H₄³⁺ as a T, lowest π state: a lower bound from the local energy, built term by term

An electron moves around these fixed nuclei, with positions (x, y, z) in bohr:
  1: charge 1 at (−1, 0, 0)
  2: charge 1 at (3, 0, 0)
  3: charge 1 at (−1, 4, 0)
  4: charge 1 at (−1, −4, 0)
E is the lowest level that is odd in z. In atomic units, without the constant repulsion between the nuclei, H = −∇²/2 + V, where V is the sum over the nuclei of −(charge)/(distance from the nucleus). The lowest such state is χ = z times a positive function, as it has no nodes beyond those that its symmetry forces. Since ∇²χ = 0, ∇²(χf) = χΔf, where Δf = ∇²f + 2∇χ·∇f/χ.
A variational calculation with many Gaussians gives E ≈ −0.7605 (computed). The task is to prove a lower bound without a basis set.

Terms that are alike share a coefficient, and are written as sums:
  Σ is over all the nuclei
  Σ_A is over nucleus 1
  Σ_B is over nucleus 2
  Σ_C is over nuclei 3 and 4
  Σ_K is over the pair (1, 2), 4.0 apart
  Σ_L is over the pairs (1, 3) and (1, 4), 4.0 apart
  Σ_M is over the pairs (2, 3) and (2, 4), 5.7 apart
Inside a sum, a is the electron's distance from the first nucleus and b from the second. So |∇a| = 1 and Δa = 4/a, and c = ∇a·∇b is the cosine of the angle between the directions to the two nuclei. Also r² = x² + y² + z².

The local energy of φ = χ exp(−S) is
  W = Hφ/φ = V + ΔS/2 − |∇S|²/2.
For any state ψ of this symmetry, integration by parts gives ⟨ψ|H − W|ψ⟩ = ∫|∇ψ − ψ∇φ/φ|²/2 ≥ 0, so E ≥ inf W (Barta's inequality). Here S must be finite inside the region. It may have cusps, but no kink across a surface, which would add a delta function to W. W is concave in the coefficients of S, so optimizing them is a convex problem with one constraint for each configuration, and only a few constraints are active. Adding a multiple of f to S changes W at the rate Δf/2 − ∇S·∇f. It can raise the best bound by at most its coefficient times the sum of these rates, weighted by the active constraints' Lagrange multipliers. Limits are for ε → 0⁺. Where W diverges, the constraint is that its leading coefficient is not negative, and the rates are those of that coefficient. The rates use the printed coefficients. Multipliers and optimized values are only computed. The multipliers add up to 1, apart from those where W diverges, and negligible ones are left out. “Proved” means that W ≥ the bound was verified for all configurations by interval arithmetic on boxes, with 1/r as a coordinate far away, and with each pole bounded through its coefficient. Proved bounds are rounded down, and the gaps and their percentages come from the bounds and E as printed.

Start with S = α Σ_A(a) + β Σ_B(a) + γ Σ_C(a), a product of orbitals on all the nuclei. W's poles at the nuclei must not be negative, so α ≥ 1/2, β ≥ 1/2 and γ ≥ 1/2. But far away all the ∇a are parallel, so |∇S|² tends to at least 4, and the best bound is only −2. S needs each cusp only near its own nucleus.

Each new term comes from a scan of simple ones, with additive constants sized from the variational calculation. Every candidate in turn is added, with all the coefficients roughly optimized, and one is picked by how close its bound comes to the computed E, with a penalty for a long formula. The other candidates shown are sampled afterwards, favouring those that gain, but leaving out any that beat it or nearly tie. Pairs of the candidates shown are tried too, though some may be skipped. A pair is kept only if it looks clearly better than those tried that include the term picked and have no tiny coefficient. The search also tries dropping a term that it added earlier, or changing any additive constant in it. These tries are reported only when they are adopted.

Round 1. About 240 candidates are tried for a term δf, including these:
  f = x²y²/(2 + r²)², Δf = 2x²/(2 + r²)² + 2y²/(2 + r²)² − 52x²y²/(2 + r²)³ + 24r²x²y²/(2 + r²)⁴.
  f = Σ_M(1/(20 + ab)), Δf = Σ_M(−4a/(b(20 + ab)²) − 4b/(a(20 + ab)²) − 2c/(20 + ab)² + 2a²/(20 + ab)³ + 2b²/(20 + ab)³ + 4abc/(20 + ab)³).
  f = Σ_L((a − b)³), Δf = Σ_L(−12a²/b + 48a + 12b²/a − 48b − 12ac + 12bc).
  f = ln(2 Σ_A(exp(−0.5a)) + Σ_B(exp(−0.5a)) + Σ_C(exp(−0.5a))).
  f = Σ_M(b/(3 + a)), Δf = Σ_M(4/(b(3 + a)) − 4b/(a(3 + a)²) − 2c/(3 + a)² + 2b/(3 + a)³).
  f = Σ_B(a²/(10 + a)), Δf = Σ_B(10/(10 + a) − 8a/(10 + a)² + 2a²/(10 + a)³).
  f = Σ_L(1/(a² + b²)), Δf = Σ_L(−20/(a² + b²)² + 8a²/(a² + b²)³ + 8b²/(a² + b²)³ + 16abc/(a² + b²)³).
With all the coefficients optimized again:
  f | best δ | bound
  x²y²/(2 + r²)² | no gain (meaning under about 1% of what is left to gain)
  Σ_M(1/(20 + ab)) | −85 | −0.921
  Σ_L((a − b)³) | no gain
  ln(2 Σ_A(exp(−0.5a)) + Σ_B(exp(−0.5a)) + Σ_C(exp(−0.5a))) | −1.0 | −0.775
  Σ_M(b/(3 + a)) | −2.1 | −1.346
  Σ_B(a²/(10 + a)) | −0.30 | −1.623
  Σ_L(1/(a² + b²)) | no gain
Keep ln(2 Σ_A(exp(−0.5a)) + Σ_B(exp(−0.5a)) + Σ_C(exp(−0.5a))), so that S = α Σ_A(a) + β Σ_B(a) + γ Σ_C(a) + δ ln(2 Σ_A(exp(−0.5a)) + Σ_B(exp(−0.5a)) + Σ_C(exp(−0.5a))).
With δ = −1.04, γ = 0.15, β = 0.15 and α = 0.084, E ≥ −0.7754 is proved, which leaves a gap of 0.015 to the computed E.
At the optimum, the active constraints are:
  (1) (1.29, 0, 2.34), 2.9 from nucleus 2: multiplier 0.632
  (2) (−3, 0, 0), 2.0 from nucleus 1: multiplier 0.31
  (3) (−1.6, 5.1, 0), 1.3 from nucleus 3: multiplier 0.05
  (4) (4.2, 0, 0), 1.2 from nucleus 2: multiplier 0.008

Round 2. About 220 candidates are tried for a term ηf, including these:
  f = x²/(2 + r²), Δf = 2/(2 + r²) − 18x²/(2 + r²)² + 8r²x²/(2 + r²)³.
  f = Σ_L(a/(10 + b)), Δf = Σ_L(4/(a(10 + b)) − 4a/(b(10 + b)²) − 2c/(10 + b)² + 2a/(10 + b)³).
  f = Σ_A(ln(10 + a)), Δf = Σ_A(4/(a(10 + a)) − 1/(10 + a)²).
  f = Σ_M((a − b)²), Δf = Σ_M(20 − 8a/b − 8b/a − 4c).
  f = ln(Σ_A(exp(−0.25a)) + Σ_B(exp(−0.25a)) + 2 Σ_C(exp(−0.25a))).
  f = ln(Σ_A(exp(−0.25a)) + 0.5 Σ_B(exp(−0.25a)) + Σ_C(exp(−0.25a))).
With all the coefficients optimized again:
  f | rates at (1), (2), (3), (4) | weighted sum | best η | bound
  x²/(2 + r²) | 0.00057, −0.42, 0.0060, −0.24 | −0.13 | −0.020 | −0.7735
  Σ_L(a/(10 + b)) | −0.0081, 0.020, −0.10, −0.058 | −0.0044 | −0.91 | −0.7739
  Σ_A(ln(10 + a)) | −0.0058, 0.011, −0.041, −0.041 | −0.0026 | −2.7 | −0.7711
  Σ_M((a − b)²) | 0.78, −1.3, −14, −24 | −0.80 | −0.0011 | −0.7748
  ln(Σ_A(exp(−0.25a)) + Σ_B(exp(−0.25a)) + 2 Σ_C(exp(−0.25a))) | 0.0067, 0.0063, −0.046, 0.0084 | 0.0040 | 0.41 | −0.7738
  ln(Σ_A(exp(−0.25a)) + 0.5 Σ_B(exp(−0.25a)) + Σ_C(exp(−0.25a))) | 0.0082, −0.0041, −0.023, 0.027 | 0.0030 | 0.56 | −0.7738
Keep Σ_A(ln(10 + a)), so that S = α Σ_A(a) + β Σ_B(a) + γ Σ_C(a) + δ ln(2 Σ_A(exp(−0.5a)) + Σ_B(exp(−0.5a)) + Σ_C(exp(−0.5a))) + η Σ_A(ln(10 + a)).
With η = −2.7, δ = −1.12, γ = 0.116, β = 0.142 and α = 0.305, E ≥ −0.7714 is proved, which leaves a gap of 0.011.
At the optimum, the active constraints are:
  (1) (1.2, 1, 2.4), 3.2 from nucleus 2: multiplier 0.705
  (2) (−2.5, 1.7, 0), 2.3 from nucleus 1: multiplier 0.23
  (3) (−1.7, 5.6, 0), 1.7 from nucleus 3: multiplier 0.06
  (4) (0, 1/ε, 0.1/ε), far away: multiplier 0.005
  (5) (ε − 1, 0, 0), on nucleus 1: εW → 2α − 0.831δ + 0.2η − 1 (to three digits), multiplier 0.032

Round 3. About 210 candidates are tried for a term ζf, including these:
  f = Σ_L(ln(10 + (a − b)²)), Δf = Σ_L(8(a − b)/(a(10 + (a − b)²)) − 8(a − b)/(b(10 + (a − b)²)) + 4(1 − c)/(10 + (a − b)²) + 8(a − b)²(c − 1)/(10 + (a − b)²)²).
  f = x²y²/(10 + r²)³, Δf = 2x²/(10 + r²)³ + 2y²/(10 + r²)³ − 78x²y²/(10 + r²)⁴ + 48r²x²y²/(10 + r²)⁵.
  f = x/(20 + r²), Δf = 8r²x/(20 + r²)³ − 14x/(20 + r²)².
  f = Σ_M(ln(a² + b²)), Δf = Σ_M(20/(a² + b²) − 4a²/(a² + b²)² − 4b²/(a² + b²)² − 8abc/(a² + b²)²).
  f = Σ_L(ln(20 + (a − b)²)), Δf = Σ_L(8(a − b)/(a(20 + (a − b)²)) − 8(a − b)/(b(20 + (a − b)²)) + 4(1 − c)/(20 + (a − b)²) + 8(a − b)²(c − 1)/(20 + (a − b)²)²).
  f = ln(Σ_A(exp(−a)) + 0.5 Σ_B(exp(−a)) + Σ_C(exp(−a))).
  f = ln(2 Σ_A(exp(−a)) + Σ_B(exp(−a)) + Σ_C(exp(−a))).
With all the coefficients optimized again:
  f | rates at (1), (2), (3), (4), (5) | weighted sum | best ζ | bound
  Σ_L(ln(10 + (a − b)²)) | 0.087, 0.16, −0.28, 0, −1.2 | 0.043 | 0.031 | −0.7702
  x²y²/(10 + r²)³ | 0.0000098, −0.0029, −0.000029, 0, 0 | −0.00066 | −1.1 | −0.7704
  x/(20 + r²) | −0.0108, 0.0263, 0.00214, 0, 0 | −0.0014 | −0.15 | −0.7709
  Σ_M(ln(a² + b²)) | 0.045, −0.12, −0.38, 0, 0 | −0.019 | −0.022 | −0.7708
  Σ_L(ln(20 + (a − b)²)) | 0.053, 0.066, −0.20, 0, −0.89 | 0.012 | 0.067 | −0.7706
  ln(Σ_A(exp(−a)) + 0.5 Σ_B(exp(−a)) + Σ_C(exp(−a))) | 0.20, −0.073, −0.085, 1.2, −1.9 | 0.064 | 0.072 | −0.7679
  ln(2 Σ_A(exp(−a)) + Σ_B(exp(−a)) + Σ_C(exp(−a))) | 0.19, −0.088, −0.068, 1.2, −1.9 | 0.055 | 0.069 | −0.7686
Keep ln(Σ_A(exp(−a)) + 0.5 Σ_B(exp(−a)) + Σ_C(exp(−a))), so that S = α Σ_A(a) + β Σ_B(a) + γ Σ_C(a) + δ ln(2 Σ_A(exp(−0.5a)) + Σ_B(exp(−0.5a)) + Σ_C(exp(−0.5a))) + η Σ_A(ln(10 + a)) + ζ ln(Σ_A(exp(−a)) + 0.5 Σ_B(exp(−a)) + Σ_C(exp(−a))).
With ζ = 0.07, η = −2.7, δ = −1.34, γ = 0.113, β = 0.133 and α = 0.2801, E ≥ −0.768 is proved, which leaves a gap of 0.0075.
At the optimum, the active constraints are:
  (1) (0.8, 0, 2.4), 3.0 from nucleus 1: multiplier 0.56
  (2) (−2.83, 2.85, 0), 2.2 from nucleus 3: multiplier 0.27
  (3) (2.3, 0, 2.7), 2.8 from nucleus 2: multiplier 0.16
  (4) (0, 1/ε, 0.1/ε), far away: multiplier 0.01
  (5) (ε − 1, 0, 0), on nucleus 1: εW → 2α − 0.831δ + 0.2η − 1.91ζ − 1 (to three digits), multiplier 0.035

Round 4. About 200 candidates are tried for a term κf, including these:
  f = ln(0.5 Σ_A(exp(−0.6a)) + Σ_B(exp(−0.6a)) + Σ_C(exp(−0.6a))).
  f = x/√(10 + r²), Δf = 3r²x/((10 + r²)²√(10 + r²)) − 7x/((10 + r²)√(10 + r²)).
  f = Σ_B(ln(20 + a²)), Δf = Σ_B(10/(20 + a²) − 4a²/(20 + a²)²).
  f = Σ_K(ln(a² + b²)), Δf = Σ_K(20/(a² + b²) − 4a²/(a² + b²)² − 4b²/(a² + b²)² − 8abc/(a² + b²)²).
  f = 1/Σ(a), for which, with m for the sum, ∇m = Σ((1)∇a), Δm = Σ(4/a) and Δf = 2|∇m|²/m³ − Δm/m².
  f = ln(0.5 Σ_A(exp(−0.5a)) + Σ_B(exp(−0.5a)) + Σ_C(exp(−0.5a))).
With all the coefficients optimized again:
  f | rates at (1), (2), (3), (4), (5) | weighted sum | best κ | bound
  ln(0.5 Σ_A(exp(−0.6a)) + Σ_B(exp(−0.6a)) + Σ_C(exp(−0.6a))) | 0.039, −0.14, 0.067, 0.74, −0.78 | −0.025 | −0.032 | −0.7675
  x/√(10 + r²) | −0.057, 0.13, −0.073, 0, 0 | −0.0085 | no gain
  Σ_B(ln(20 + a²)) | 0.057, −0.10, 0.036, 0, 0 | 0.011 | 0.27 | −0.7662
  Σ_K(ln(a² + b²)) | 0.056, −0.15, −0.098, 0, 0 | −0.025 | −0.011 | −0.7677
  1/Σ(a) | 0.00068, 0.0020, 0.0030, 0, −0.014 | 0.00091 | 1.7 | −0.7667
  ln(0.5 Σ_A(exp(−0.5a)) + Σ_B(exp(−0.5a)) + Σ_C(exp(−0.5a))) | 0.023, −0.096, 0.061, 0.62, −0.55 | −0.016 | −0.053 | −0.7674
Keep Σ_B(ln(20 + a²)), so that S = α Σ_A(a) + β Σ_B(a) + γ Σ_C(a) + δ ln(2 Σ_A(exp(−0.5a)) + Σ_B(exp(−0.5a)) + Σ_C(exp(−0.5a))) + η Σ_A(ln(10 + a)) + ζ ln(Σ_A(exp(−a)) + 0.5 Σ_B(exp(−a)) + Σ_C(exp(−a))) + κ Σ_B(ln(20 + a²)).
With κ = 0.3, ζ = 0.07, η = −3.4, δ = −1.4, γ = 0.103, β = 0.063 and α = 0.3252, E ≥ −0.7664 is proved, which leaves a gap of 0.0059.
At the optimum, the active constraints are:
  (1) (0.3, 2.5, 2.5), 3.2 from nucleus 3: multiplier 0.48
  (2) (0.6, 0.3, 2.5), 3.0 from nucleus 1: multiplier 0.41
  (3) (−2.6, 2.6, 0), 2.1 from nucleus 3: multiplier 0.11
  (4) (ε − 1, 0, 0), on nucleus 1: εW → 2α − 0.831δ + 0.2η − 1.91ζ − 1 (to three digits), multiplier 0.051
  (5) (3 + ε, 0, 0), on nucleus 2: εW → 2β − 0.72δ − 1.9ζ − 1 (to three digits), multiplier 0.0059

Round 5. About 200 candidates are tried for a term νf, including these:
  f = Σ_K(ab/(3 + a + b)), Δf = Σ_K(4a/(b(3 + a + b)) + 4b/(a(3 + a + b)) + 2c/(3 + a + b) − 2a(3 + c)/(3 + a + b)² − 2b(3 + c)/(3 + a + b)² + 4ab(1 + c)/(3 + a + b)³).
  f = Σ_K((a − b)⁴), Δf = Σ_K(16(a − b)³/a − 16(a − b)³/b + 24(1 − c)(a − b)²).
  f = Σ_M(1/(a² + b²)), Δf = Σ_M(−20/(a² + b²)² + 8a²/(a² + b²)³ + 8b²/(a² + b²)³ + 16abc/(a² + b²)³).
  f = Σ_K(ab/(1 + a + b)), Δf = Σ_K(4a/(b(1 + a + b)) + 4b/(a(1 + a + b)) + 2c/(1 + a + b) − 2a(3 + c)/(1 + a + b)² − 2b(3 + c)/(1 + a + b)² + 4ab(1 + c)/(1 + a + b)³).
With all the coefficients optimized again:
  f | rates at (1), (2), (3), (4), (5) | weighted sum | best ν | bound
  Σ_K(ab/(3 + a + b)) | −0.0820, −0.00572, −0.0356, 1.14, 1.14 | 0.019 | 0.020 | −0.7659
  Σ_K((a − b)⁴) | 2.8, 2.3, −34, −510, −510 | −30 | −0.000057 | −0.7648
  Σ_M(1/(a² + b²)) | 0.0027, 0.0021, 0.0044, 0, 0 | 0.0026 | 0.30 | −0.7655
  Σ_K(ab/(1 + a + b)) | −0.096, −0.020, −0.040, 1.6, 1.6 | 0.032 | 0.021 | −0.7658
Keep Σ_K((a − b)⁴), so that S = α Σ_A(a) + β Σ_B(a) + γ Σ_C(a) + δ ln(2 Σ_A(exp(−0.5a)) + Σ_B(exp(−0.5a)) + Σ_C(exp(−0.5a))) + η Σ_A(ln(10 + a)) + ζ ln(Σ_A(exp(−a)) + 0.5 Σ_B(exp(−a)) + Σ_C(exp(−a))) + κ Σ_B(ln(20 + a²)) + ν Σ_K((a − b)⁴).
With ν = −0.00006, κ = 0.26, ζ = 0.06, η = −3.4, δ = −1.321, γ = 0.1106, β = 0.078 and α = 0.3332, E ≥ −0.765 is proved, which leaves a gap of 0.0045.

So far, S = 0.3332 Σ_A(a) + 0.078 Σ_B(a) + 0.1106 Σ_C(a) − 1.321 ln(2 Σ_A(exp(−0.5a)) + Σ_B(exp(−0.5a)) + Σ_C(exp(−0.5a))) − 3.4 Σ_A(ln(10 + a)) + 0.06 ln(Σ_A(exp(−a)) + 0.5 Σ_B(exp(−a)) + Σ_C(exp(−a))) + 0.26 Σ_B(ln(20 + a²)) − 0.00006 Σ_K((a − b)⁴)
gives E ≥ −0.765. The gap is 0.59% of the binding energy, −E.

The search went further. Those steps are left out, as each gained little or was not proved, but they did lead to a better bound. The best one proved is E ≥ −0.7643, which leaves a gap of 0.0038, and comes from
  S = 0.2976 Σ_A(a) + 0.0873 Σ_B(a) + 0.1178 Σ_C(a) − 1.31 ln(2 Σ_A(exp(−0.5a)) + Σ_B(exp(−0.5a)) + Σ_C(exp(−0.5a))) − 3 Σ_A(ln(10 + a)) + 0.06 ln(Σ_A(exp(−a)) + 0.5 Σ_B(exp(−a)) + Σ_C(exp(−a))) + 0.22 Σ_B(ln(20 + a²)) − 0.00006 Σ_K((a − b)⁴) − 0.15z²/(10 + r²)².